Li²⁺ in a magic-angle cone: local-energy bounds

In atomic units, H = −½∇² − 3/r acts in the 3D continuum region r < 1, cos θ > 1/√3, with ψ = 0 at r = 1 and ψ = 0 on the cone. Bound E, the lowest level with the angular factor 3cos²θ − 1, from both sides. Levels are counted within that sector.

Bounds, including intermediate ones, are rounded outwards (lower ones down, upper ones up). Gaps and shortfalls come from the printed numbers.

Removing the wall at r = 1 lowers every level, to the Coulomb level n = 2 + 1 = 3, so E ≥ −3²/(2·3²) = −0.5000. A share 0.17 of the kinetic energy holds −3/r above its level n = 3, −0.5/0.17. The other 0.83 sees the empty cavity, whose lowest level exceeds 16.6, so E ≥ 0.83·16.6 − 0.5/0.17 ≥ 10.83. The tangent 3/r ≤ (9/8)/r² + 2 turns the empty cavity's Bessel order 5/2 into 2. That function's first positive zero exceeds 5.135, so E ≥ 5.135²/2 − 2 ≥ 11.18.

The angular factor is an eigenfunction of the angular Laplacian with eigenvalue −6. Put r = x and write the radial function as r² f(x). On 0 < x < 1,
  Hf = [−x f″ − 6f′ − 6f]/(2x).
The boundary condition is f(1) = 0. If f > 0 inside, E lies between the extremes of the local energy e = Hf/f (Barta). For e to stay finite, f needs f′(0) = −f(0) (the cusp) and f″(1) = −6f′(1).

For f = a₀ + a₁x + a₂x² + a₃x³ that means a₀ + a₁ = 0, a₀ + a₁ + a₂ + a₃ = 0 and 3a₁ + 7a₂ + 12a₃ = 0, so f = 5 − 5x − 3x² + 3x³ = (1 − x)(5 − 3x²). Then e = (36 + 9x)/(5 − 3x²), which is least at x = 0 and greatest at x = 1, so 7.2 ≤ E ≤ 22.5.

Degree 4 allows:
  f = (1 − x)(4 − 6x² + 3x³) = 4 − 4x − 6x² + 9x³ − 3x⁴,
  f′ = −4 − 12x + 27x² − 12x³,
  f″ = −12 + 54x − 36x²,
  2x·Hf = 108x − 180x² + 54x³ + 18x⁴,
  e = (54 − 36x − 9x²)/(4 − 6x² + 3x³).
Expand both polynomials in x^j(1 − x)^(3 − j):
j | numerator | denominator | ratio
0 | 54 | 4 | 13.50
1 | 126 | 12 | 10.50
2 | 81 | 6 | 13.50
3 | 9 | 1 | 9.00
The denominators are positive, so f has no other zero and e is a weighted mean of the ratios. Rows 3 and 0 prove 9.00 ≤ E ≤ 13.50.

Degree 8 does better:
  f = (1 − x)(99 − 122x² + 4x³ + 64x⁴ − 6x⁵ − 19x⁶ + 6x⁷) = 99 − 99x − 122x² + 126x³ + 60x⁴ − 70x⁵ − 13x⁶ + 25x⁷ − 6x⁸,
  f′ = −99 − 244x + 378x² + 240x³ − 350x⁴ − 78x⁵ + 175x⁶ − 48x⁷,
  f″ = −244 + 756x + 720x² − 1400x³ − 390x⁴ + 1050x⁵ − 336x⁶,
  2x·Hf = 2302x − 2292x² − 2916x³ + 3140x⁴ + 1278x⁵ − 2022x⁶ + 474x⁷ + 36x⁸,
  e = (1151 + 5x − 1453x² + 117x³ + 756x⁴ − 255x⁵ − 18x⁶)/(99 − 122x² + 4x³ + 64x⁴ − 6x⁵ − 19x⁶ + 6x⁷).
Expand both polynomials in x^j(1 − x)^(7 − j):
j | numerator | denominator | ratio
0 | 1151 | 99 | 11.6263
1 | 8062 | 693 | 11.6335
2 | 22748 | 1957 | 11.6239
3 | 33212 | 2859 | 11.6166
4 | 27079 | 2325 | 11.6469
5 | 12431 | 1069 | 11.6286
6 | 3030 | 260 | 11.6538
7 | 303 | 26 | 11.6538
Rows 3 and 6, rounded outwards, prove 11.6166 ≤ E ≤ 11.6539. Subdivision sharpens that to 11.6262 ≤ E ≤ 11.6539, with e least at x = 0.

The next level in the sector is Δ ≈ 23.5 higher. Polynomials fitted to flatten e about a numerical solution's energy, checked exactly, give:
degree | lower | upper | gap/Δ | seconds
5 | 11.22 | 12.03 | 0.034 | 0.008
7 | 11.623 | 11.646 | 9.8e-4 | 0.01
9 | 11.63507 | 11.63538 | 1.3e-5 | 0.02
11 | 11.6352280 | 11.6352309 | 1.2e-7 | 0.02

At E ≈ 11.635 the eigenfunction's series begins 1 − x − 1.23x² + 1.28x³ + 0.584x⁴ − 0.665x⁵, and f/99 begins 1 − x − 1.23x² + 1.27x³ + 0.606x⁴ − 0.707x⁵. The printed f of degree 8 has ⟨r⟩ ≈ 0.6323, against 0.6323 for the eigenfunction (both uncertified). Its bounds are 0.0012 Δ apart, while its mean energy is only 5.4e-8 Δ above E (from unrounded values). The comparison bounds fall short of the best upper bound by 0.52 Δ (free atom), 0.034 Δ (shared kinetic energy) and 0.019 Δ (inverse-square tangent).

The sector's lowest level of H + g/r is concave in g, with slope ⟨1/r⟩. Local-energy bounds put it above 13.310 at g = 1, above 9.941 at g = −1 and below 11.636 at g = 0. The two chords give 1.674 ≤ ⟨1/r⟩ ≤ 1.695.